Zero-point isotope shift between ¹²⁷I³⁵Cl and ¹²⁷I³⁷Cl

The ¹Σ⁺ state of ¹²⁷I³⁵Cl, not rotating, is modelled in cm⁻¹ on the whole line by

H = −1.57417 d²/dx² + V, V = 23290y² + 900y³ + 300y⁴ − 500y⁵, y = 1 − e⁻ˣ < 1.

Here x = 1.6(r − 2.338) for a bond length r in Å, and the reduced mass 27.4147 u gives the kinetic coefficient K = 1.57417. V was fitted to CCSD(T)/def2-TZVPP energies from 2.14 to 2.65 Å (rms error 0.5 cm⁻¹ about its unrounded minimum) and made to keep a single well outside that range; the rounded numbers define H.

For ¹²⁷I³⁷Cl (reduced mass 28.6271 u) V is the same and K = 1.50751. With E(K) the lowest eigenvalue, bound Δ = E(1.57417) − E(1.50751), and the rms spread of r in ¹²⁷I³⁵Cl. All claims are about this model, not about experiment.

Bounds, including derived ones and any figure marked "at least", are rounded outwards (lower ones down, upper ones up). Percentages of Δ come from the printed bounds, and ⟨V⟩ is the printed upper bound less the kinetic energy.

Sturm's theorem gives V ≥ 22977(y + 0.00015)² − 0.04, a Morse curve, so at each K used below

E(K) ≥ 1.00015√(22977K) − K/4 − 0.04.

This is 189.77 for ¹²⁷I³⁵Cl and 185.72 for ¹²⁷I³⁷Cl. The state exp(−px − be⁻ˣ) has kinetic energy Kp/2. For ¹²⁷I³⁵Cl, p = 121.13 and b = 121.6 give 95.339606 and ⟨V⟩ ≈ 95.770458, so E ≤ 191.110064, with energy variance 0.3202. For ¹²⁷I³⁷Cl, p = 123.83 and b = 124.3 give 93.337482 and ⟨V⟩ ≈ 93.690042, so E ≤ 187.027524, with energy variance 0.2983. From V ≥ 23000(y + 0.0005)² − 1, the next levels are at least 566.5 and 554.5. Temple's inequality subtracts 0.3202/375.39 and 0.2983/367.47, leaving the lower bounds 191.109210 and 187.026711.

Subtracting gives 2.7 ≤ Δ ≤ 5.4 with the Morse bound. But H is linear in K, so E(K) is concave, and the slope Δ/0.06666 lies between those of chords reaching a distance h further out on either side, to fictitious masses. Errors in E are then multiplied by 0.06666/h, while curvature costs more as h grows. With h = 0.2, the Morse formula gives E(1.77417) ≥ 201.45 and E(1.30751) ≥ 172.98, so

(201.45 − 191.110064)/0.2 ≤ Δ/0.06666 ≤ (187.027524 − 172.98)/0.2, or 3.4 ≤ Δ ≤ 4.7.

The table repeats this with three grades of bound on E, each also calculated at the fictitious masses. The last multiplies the trial state by a sextic in y (5 ms per mass), which gives [191.1097726, 191.1097727] and [187.0272561, 187.0272562] for the two real ones.

Δ from | Morse | Temple | Temple, 7 functions
subtraction | [2.7, 5.4] | [4.0816, 4.0834] | [4.0825164, 4.0825166]
h = 0.8 | [3.4, 5.0] | [3.6, 5.0] | [3.6, 5.0]
h = 0.2 | [3.4, 4.7] | [3.91, 4.28] | [3.91, 4.28]
h = 0.06 | [2.4, 5.6] | [3.99, 4.18] | [4.00, 4.17]
h = 0.02 | [−0.5, 8.5] | [4.02, 4.15] | [4.02, 4.15]
h = 0.003 | [−26, 34] | [4.01, 4.15] | [4.036, 4.130]

With the Morse bound, chords at h = 0.2 narrow the width from 66% of Δ to 32%. With Temple's, subtraction (0.044% of Δ) beats the best chords (3.2%, at h = 0.02). With 7 functions, subtraction (4.9×10⁻⁶% of Δ) beats the best chords (2.3%, at h = 0.003). The table's best ends give 4.0825164 ≤ Δ ≤ 4.0825166 cm⁻¹. The harmonic rule √23290·(√1.57417 − √1.50751) = 4.09795 is too high by at least 0.015; less the Morse term 0.06666/4 it is 4.08129, too low by at least 0.0012.

The slope dE/dK is ⟨−d²/dx²⟩. Chords to K = 1.57417 ± 0.002, with 11 functions, put it between 60.566 and 60.606, so Heisenberg's inequality gives Var x ≥ 1/(4·60.606). In the other direction, the sum rule Σₙ(Eₙ − E₀)|x₀ₙ|² = 1.57417 gives Var x ≤ 1.57417/(E₁ − E₀). From V ≥ 23000(y + 0.0006)² − 1, E₂ ≥ 941, and Lehmann's method with 10 functions proves E₁ − E₀ ≥ 380.032. Dividing by the scale 1.6 Å⁻¹, the rms spread of r in ¹²⁷I³⁵Cl lies in [4.0141, 4.0225] pm. A grid solution has 4.0186 pm, with 0.38% of the sum rule beyond n = 1 (both uncertified). The harmonic value 4.00715 pm is too low by at least 0.0069 pm.

Gaps and ratios use the printed bounds unless stated. Intermediate decimals and uncertified values are each rounded from full precision.